OH⁸⁺ at a bond length of 1, lowest δ state: a lower bound from the local energy, built term by term

An electron moves around two fixed nuclei on the z axis: A, of charge 8, at z = −0.5, and B, of charge 1, at z = 0.5. Its distances are a from A and b from B. E is the lowest level with angular momentum 2 about the z axis. In atomic units, without the constant Coulomb energy between A and B,
  H = −∇²/2 + V, with V = −8/a − 1/b.
A large variational calculation gives E ≈ −4.24244 (computed), and the continuum for this symmetry starts at 0. The task is to prove a lower bound without a basis set.

Use the prolate spheroidal coordinates λ = a + b and μ = a − b, and let p = λ² − μ², so that λ ≥ 1, −1 ≤ μ ≤ 1 and V = 14μ/p − 18λ/p. The lowest state is unique and has no nodes beyond those that its symmetry forces, so it is χ times a function of λ and μ, where χ = (x + iy)². As ∇²χ = 0, ∇²(χf) = χΔf, where Δf = ∇²f + 2∇χ·∇f/χ. Then
  |∇λ|² = 4(λ² − 1)/p, |∇μ|² = 4(1 − μ²)/p, ∇λ·∇μ = 0, Δλ = 24λ/p, Δμ = −24μ/p.

The local energy of φ = χ exp(−S) is
  W = Hφ/φ = V + ΔS/2 − |∇S|²/2.
For any state ψ of this form, integration by parts gives ⟨ψ|H − W|ψ⟩ = ∫|∇ψ − ψ∇φ/φ|²/2 ≥ 0, so E ≥ inf W (Barta's inequality). Here S must be finite inside the region. It may have cusps, but no kink across a surface, which would add a delta function to W. W is concave in the coefficients of S, so optimizing them is a convex problem with one constraint for each configuration, and only a few constraints are active. Adding a multiple of f to S changes W at the rate Δf/2 − ∇S·∇f. It can raise the best bound by at most its coefficient times the sum of these rates, weighted by the active constraints' Lagrange multipliers. Limits are for ε → 0⁺. Where W diverges, the constraint is that its leading coefficient is not negative, and the rates are those of that coefficient. The rates use the printed coefficients. Multipliers and optimized values are only computed. The multipliers add up to 1, apart from those where W diverges, and negligible ones are left out. “Proved” means that W ≥ the bound, with its denominators cleared, was verified rigorously for all configurations by Bernstein subdivision. Proved bounds are rounded down, and the gaps and their percentages come from the bounds and E as printed.

Start with S = αλ + βμ, for which
  W = −2α²(λ² − 1)/p − 2β²(1 − μ²)/p + 6(2α − 3)λ/p + 2(7 − 6β)μ/p.
With β = 1.167 and α = 1.501, E ≥ −4.51 is proved, which leaves a gap of 0.27 to the computed E.
At the optimum, the active constraints are:
  (1) λ = 6, μ = 1 (on the axis, 2.5 from B): W = −2α² + 72α/35 − 12β/35 − 94/35, multiplier 1
  (2) λ = 1, μ = ε − 1 (at A): εW → 6α + 6β − 16, multiplier 0.36
  (3) λ = 1 + ε, μ = 1 (at B): εW → 6α − 6β − 2, multiplier 0.3
Constraint (1) lies on μ = 1, where
  W = −2α² + 2(7 − 6β)/(λ² − 1) + 6(2α − 3)λ/(λ² − 1).

Each new term comes from a scan of simple ones, with constants sized from the variational wave function. Every candidate in turn is added, with all the coefficients roughly optimized, and one is picked by how much of the gap it closes, with a penalty for a long Δf. The other candidates shown are sampled afterwards, favouring those that gain, but leaving out any that beat it or nearly tie. Pairs of the candidates shown are tried too, though some may be skipped. A pair is kept only if it looks clearly better than those tried that include the term picked and have no tiny coefficient. The search also tries dropping a term that it added earlier, or changing any constant in it. These tries are reported only when they are adopted.

Round 1. About 20 candidates are tried for a term γf, including these:
  f = 1/(3 + μ), Δf = (24μ/(3 + μ)² + 8(1 − μ²)/(3 + μ)³)/p.
  f = ln(2 − μ), Δf = (24μ/(2 − μ) − 4(1 − μ²)/(2 − μ)²)/p.
  f = μ²/λ, Δf = 8(1/λ − μ²/λ³ − 9μ²/λ)/p.
  f = μ⁵, Δf = 40(2μ³ − 5μ⁵)/p.
  f = μ³, Δf = 24(μ − 4μ³)/p.
With all the coefficients optimized again:
  f | rates at (1), (2), (3) | weighted sum | best γ | bound
  1/(3 + μ) | 0.021, −1.5, 0.38 | −0.41 | −1.6 | −4.293
  ln(2 − μ) | 0.34, −2, 6 | 1.4 | 0.46 | −4.261
  μ²/λ | 0.014, −18, −18 | −12 | −0.15 | −4.297
  μ⁵ | −1.71, 30, −30 | 0.09 | no gain (meaning under about 1% of what is left to gain)
  μ³ | −1.03, 18, −18 | 0.05 | no gain
Keep ln(2 − μ), so that S = αλ + βμ + γ ln(2 − μ).
With γ = 0.47, β = 1.423 and α = 1.43, E ≥ −4.2622 is proved, which leaves a gap of 0.020.
At the optimum, the active constraints are:
  (1) λ = 2.5, μ = −0.13 (1.2 from A): multiplier 0.82
  (2) λ = 2.5, μ = −1 (on the axis, 0.75 from A): W = −2α² + 40α/7 + 16β/7 − 16γ/21 − 236/21, multiplier 0.18
Constraint (2) lies on μ = −1, where
  W = −2α² + 2(6β − 2γ − 7)/(λ² − 1) + 6(2α − 3)λ/(λ² − 1).

Round 2. About 18 candidates are tried for a term δf, including these:
  f = μ³.
  f = μ², Δf = 8(1 − 7μ²)/p.
  f = λμ², Δf = 8(λ − 4λμ²)/p.
  f = ln(30 + λ²), Δf = (8(7λ² − 1)/(30 + λ²) + 16(λ² − λ⁴)/(30 + λ²)²)/p.
With all the coefficients optimized again:
  f | rates at (1), (2) | weighted sum | best δ | bound
  μ³ | −0.27, 6.9 | 1.0 | 0.0031 | −4.2595
  μ² | 0.76, −4.6 | −0.20 | −0.015 | −4.2592
  λμ² | 1.91, −11.4 | −0.49 | −0.0036 | −4.2606
  ln(30 + λ²) | 0.060, 0.072 | 0.062 | 0.25 | −4.2468
Keep ln(30 + λ²), so that S = αλ + βμ + γ ln(2 − μ) + δ ln(30 + λ²).
With δ = 0.25, γ = 0.46, β = 1.419 and α = 1.394, E ≥ −4.2471 is proved, which leaves a gap of 0.0047.
At the optimum, the active constraints are:
  (1) λ = 2.03, μ = −0.13 (0.95 from A): multiplier 0.47
  (2) λ = 3.93, μ = −0.13 (1.9 from A): multiplier 0.39
  (3) λ = 2, μ = −1 (on the axis, 0.50 from A): multiplier 0.11
  (4) λ = 4, μ = −1 (on the axis, 1.5 from A): multiplier 0.03

Round 3. Try other constants in the term ln(2 − μ), written as ln(1 + k − μ):
  k = 0.2: −4.2522
  k = 0.5: −4.2494
  k = 3: −4.2452
  k = 5: −4.2483
Keep k = 3, so that S = αλ + βμ + γ ln(4 − μ) + δ ln(30 + λ²).
With δ = 0.25, γ = 1.52, β = 1.5737 and α = 1.3935, E ≥ −4.2452 is proved, which leaves a gap of 0.0028.
At the optimum, the active constraints are:
  (1) λ = 2.03, μ = −0.41 (0.81 from A): multiplier 0.549
  (2) λ = 3.9, μ = −0.4 (1.8 from A): multiplier 0.42
  (3) λ = 2, μ = 1 (on the axis, 0.50 from B): multiplier 0.03
  (4) λ = 4, μ = 1 (on the axis, 1.5 from B): multiplier 0.001

Round 4. About 14 candidates are tried for a term ηf, including these:
  f = ln(3 + λ²), Δf = (8(7λ² − 1)/(3 + λ²) + 16(λ² − λ⁴)/(3 + λ²)²)/p.
  f = μ³.
  f = μ⁶, Δf = 24(5μ⁴ − 11μ⁶)/p.
  f = λμ².
  f = μ⁵.
  f = μ².
With all the coefficients optimized again:
  f | rates at (1), (2), (3), (4) | weighted sum | best η | bound
  ln(3 + λ²) | 0.881, −1.13, 1.24, −1.22 | 0.045 | 0.026 | −4.24458
  μ³ | −0.93, −0.25, −12, −2.4 | −0.98 | −0.0011 | −4.24412
  μ⁶ | 0.34, 0.083, −24, −4.8 | −0.50 | −0.00040 | −4.24506
  λμ² | 1.6, 0.36, −14, −8.9 | 0.60 | no gain
  μ⁵ | −0.55, −0.14, −20, −4 | −0.96 | −0.00059 | −4.24469
  μ² | 0.67, 0.19, −8, −1.6 | 0.21 | 0.0082 | −4.24404
Keep μ², so that S = αλ + βμ + γ ln(4 − μ) + δ ln(30 + λ²) + ημ².
With η = 0.008, δ = 0.25, γ = 1.757, β = 1.63415 and α = 1.3932, E ≥ −4.24407 is proved, which leaves a gap of 0.0016.
At the optimum, the active constraints are:
  (1) λ = 3.93, μ = −0.43 (1.8 from A): multiplier 0.414
  (2) λ = 2.03, μ = −0.46 (0.79 from A): multiplier 0.38
  (3) λ = 2.03, μ = 0.24 (0.90 from B): multiplier 0.17
  (4) λ = 2, μ = −1 (on the axis, 0.50 from A): multiplier 0.03
  (5) λ = 3.9, μ = 0.2 (1.9 from B): multiplier 0.006

Round 5. About 12 candidates are tried for a term ζf, including these:
  f = ln(10 + λ²), Δf = (8(7λ² − 1)/(10 + λ²) + 16(λ² − λ⁴)/(10 + λ²)²)/p.
  f = ln(3 + λ + μ), Δf = (24(λ − μ)/(3 + λ + μ) + 4(μ² − λ²)/(3 + λ + μ)²)/p.
  f = μ⁶.
  f = ln(3 + λ²).
  f = ln(1 + λ + μ), Δf = (24(λ − μ)/(1 + λ + μ) + 4(μ² − λ²)/(1 + λ + μ)²)/p.
With all the coefficients optimized again:
  f | rates at (1), (2), (3), (4), (5) | weighted sum | best ζ | bound
  ln(10 + λ²) | −0.76, 0.58, 0.56, 0.78, −0.74 | 0.020 | 0.034 | −4.24369
  ln(3 + λ + μ) | −0.397, 0.365, −0.105, 1.45, −0.427 | −0.0026 | no gain
  μ⁶ | 0.10, 0.49, 0.038, −24, 0.0052 | −0.49 | no gain
  ln(3 + λ²) | −1.14, 0.891, 0.858, 1.24, −1.12 | 0.043 | 0.027 | −4.24345
  ln(1 + λ + μ) | −0.604, 0.516, −0.239, 2.65, −0.617 | −0.019 | no gain
Keep ln(3 + λ²), so that S = αλ + βμ + γ ln(4 − μ) + δ ln(30 + λ²) + ημ² + ζ ln(3 + λ²).
With ζ = 0.026, η = 0.008, δ = 0.31, γ = 1.756, β = 1.63389 and α = 1.37031, E ≥ −4.24348 is proved, which leaves a gap of 0.0010.
The search went further, but those steps are left out, as each gained little or was not proved.

In all, S = 1.37031λ + 1.63389μ + 1.756 ln(4 − μ) + 0.31 ln(30 + λ²) + 0.008μ² + 0.026 ln(3 + λ²)
gives E ≥ −4.24348. The gap is 0.39% of the first one, and 0.025% of the binding energy. Optimized, all the terms give −4.24345, and leaving out one that was added earlier would give:
  without ln(4 − μ): −4.2544
  without ln(30 + λ²): −4.2523
  without μ²: −4.2446